Random springs in a harmonic three-dimensional Lieb lattice: the zero-point energy

Atoms of mass 1 on the infinite three-dimensional Lieb lattice (A sites at the corners of cubes and B sites on their edges) have one displacement x each. An A site (1/4 of all) has 6 neighbours, and a B site has 2 neighbours. A bond costs ½K(x_i − x_j)², with K = 1. Independently, with probability 2/3, each bond has its stiffness multiplied by 1/9.
Bound the quantum ground-state energy per atom, e, with ħ = 1.

Bounds and ranges, including those in percent, are rounded outwards (lower ends down, upper ends up). Gaps and other percentages come from the printed bounds.

Let ξ = 1 or 1/9 be the factor on a bond's stiffness, so that ξ_k = ⟨ξᵏ⟩ = 11/27, 83/243, 731/2187, 6563/19683, 59051/177147. With D the force-constant matrix in mass-weighted coordinates, e = ½ tr √D per atom. This is 0.79986 to 0.79992 if every ξ = 1, and 0.26662 to 0.26664 if every ξ = 1/9. It is jointly concave in the ξ's and, as a trace norm, jointly convex in their square roots. By Jensen's inequality, the uniform crystal with ξ = 11/27 gives e ≤ 0.5106, and that with ξ = 25/81 = ⟨√ξ⟩² gives e ≥ 0.4443. The latter is also the energy of two pure domains, up to rounding.

At most μ₀ = 1 mode per atom can have ω > 0. The moments μ_k = tr Dᵏ per atom are sums over closed walks on the springs. Staying on one has the weight K(1/m_i + 1/m_j), and stepping to another at the same atom ±K/m. Using one bond j times brings a factor ξ_j:
μ₁ = 3ξ₁ = 11/9
μ₂ = 6ξ₂ + 9ξ₁² = 287/81
μ₃ = 12ξ₃ + 54ξ₁ξ₂ + 30ξ₁³ = 88928/6561
μ₄ = 24ξ₄ + 144ξ₁ξ₃ + 81ξ₂² + 330ξ₁²ξ₂ + 90ξ₁⁴ = 3439589/59049
μ₅ = 48ξ₅ + 360ξ₁ξ₄ + 450ξ₂ξ₃ + 1050ξ₁²ξ₃ + 1200ξ₁ξ₂² + 1500ξ₁³ξ₂ + 180ξ₁⁵ ≈ 268.2348

Now 2e sums ω over the modes, and μ_k sums ω²ᵏ. By Hölder's inequality, e ≤ ½√(μ₀μ₁) ≤ 0.5528 and e ≥ ½√(μ₁³/μ₂) ≥ 0.3589. Polynomials that are nonnegative for ω ≥ 0 and have no odd power beyond ω, summed over the modes, do better:
(ω − 1)²(ω − 2)²(ω² + 6ω + 11) = ω⁶ − 12ω⁴ + 75ω² − 108ω + 44 ≥ 0, so 216e ≤ 44μ₀ + 75μ₁ − 12μ₂ + μ₃, or e ≤ 0.4940.
ω(ω − 1)²(ω − 2)²(11ω³ + 66ω² + 139ω + 108) = 11ω⁸ − 114ω⁶ + 411ω⁴ − 740ω² + 432ω ≥ 0, so 864e ≥ 740μ₁ − 411μ₂ + 114μ₃ − 11μ₄, or e ≥ 0.4080.

Such polynomials with n double roots need the moments up to μ_2n, and the best roots are Gauss nodes. The moments are exact, from an expansion in the fluctuations of ξ with the listed number of terms.
n | μ_2n/μ_(2n−1) | terms | e ≥ | e ≤ | gap/upper bound | seconds from n − 1 to n
2 | 4.30 | 202 | 0.416 | 0.486 | 14% | 0.002
3 | 4.84 | 1294 | 0.438 | 0.474 | 7.6% | 0.006
4 | 5.22 | 8213 | 0.4494 | 0.4696 | 4.3% | 0.02
5 | 5.52 | 51059 | 0.4572 | 0.4681 | 2.3% | 0.2
6 | 5.78 | 312768 | 0.4613 | 0.4676 | 1.3% | 1
7 | 6.00 | 1911012 | 0.4631 | 0.4672 | 0.88% | 10
In all, 0.4631 ≤ e ≤ 0.4672.

The random mixture lies 4.2% to 5.2% above two pure domains. At other probabilities, with n = 6:
probability | μ₁ | μ₂ | e ≥ | e ≤ | excess over domains
0.1 | 41/15 | 8693/675 | 0.75481 | 0.75636 | 1.1% to 1.4%
0.25 | 7/3 | 269/27 | 0.6835 | 0.6867 | 2.5% to 3.1%
0.5 | 5/3 | 157/27 | 0.5541 | 0.5596 | 3.9% to 5.0%
0.75 | 1 | 23/9 | 0.4131 | 0.4195 | 3.2% to 4.9%
0.9 | 0.6 | 77/75 | 0.3244 | 0.3297 | 1.3% to 3.1%